Proving the ground-state spin of an eight-site piece of the triangular lattice as the repulsion varies

The sites, with one orbital each, lie on a triangular grid:

 1   2       3
   4   5   6
         7   8

The 11 nearest-neighbour bonds are 1–2, 4–5–6–7–8, 1–4, 2–4, 2–5, 3–6, 5–7 and 6–8. The Hamiltonian is H = −Σ tᵢⱼhᵢⱼ + U Σ nᵢ↑nᵢ↓, where hᵢⱼ = Σσ (c†ᵢσ cⱼσ + h.c.) hops along a bond. The hopping tᵢⱼ is 2 on 6–8, and 1 on the other bonds.

E(S) is the finite model's lowest energy with 10 electrons and total spin S. Which spin is lowest at each point of 0 ≤ U ≤ 1?

Lower bounds are rounded down, intervals where the spin is proved are rounded inwards, and those that contain a crossing outwards. Percentages come from the printed intervals.

The one-electron levels are −3.412, −2.332, −0.281, 0, 0.883, 1, 1.582 and 2.561, so 10 free electrons close a shell below a gap of 0.117. Values on a grid prove nothing in between, but each E is a minimum of functions linear in U, and so is concave. It therefore lies above the chord through any two lower bounds, between their points, and below the straight line ⟨H(U)⟩ of any one trial state, whose slope is that state's number of doubly occupied sites. The lower bounds below come from verified Cholesky factorizations (the numbers of multiplets are 1176 for S = 0 and 1512 for S = 1; 5.9 s in all), and the lines from the lowest state at each point, rounded upwards.

U | E(0) ≥ | line above E(0) | E(1) ≥ | line above E(1) | other spins ≥
0 | −10.2850 | −10.2849 + 3.4355U | −10.1680 | −10.1679 + 2.9959U | −8.5861
0.273 | −9.3570 | −10.2748 + 3.3621U | −9.3571 | −10.161 + 2.945U | −7.8756
0.3 | −9.2664 | −10.2727 + 3.3547U | −9.2777 | −10.1595 + 2.94U | −7.8057
0.5 | −8.6617 | −10.1345 + 2.9459U | −8.6934 | −10.1446 + 2.9027U | −7.2897
1 | −7.2182 | −10.0492 + 2.8311U | −7.2651 | −10.0759 + 2.8109U | −6.0154

The lines above E(1) from U = 0.5 and 1 meet at U ≈ 0.74837, at a height of −7.9723. The nearest rival chord, under E(0), is at −7.9447 there and clears both ends too, so S = 1 on that whole interval. Between U = 0 and 0.273, the chord under E(1) minus the line −10.2849 + 3.4355U above E(0) goes from 0.1169 to −0.0100915, which gives S = 0 from 0 up to 0.251. The points were chosen one at a time, each near the middle of a long stretch that was still open. Using every interval's chords and the lines from its two ends, they decide this much:

point added | proved | share of the range left open
0 and 1 | S = 0 on (0, 0.21); S = 1 on (0.82, 1) | 61%
0.5 | S = 0 on (0, 0.24); S = 1 on (0.41, 1) | 17%
0.3 | S = 0 on (0, 0.27); S = 1 on (0.276, 1) | 0.60%
0.273 | S = 0 on (0, 0.2726); S = 1 on (0.273, 1) | 0.040%

The singlet and the triplet cross somewhere in 0.2726 ≤ U ≤ 0.2730. At U = 0.273 their lines' slopes are 3.3621 and 2.945, so raising U favours the triplet.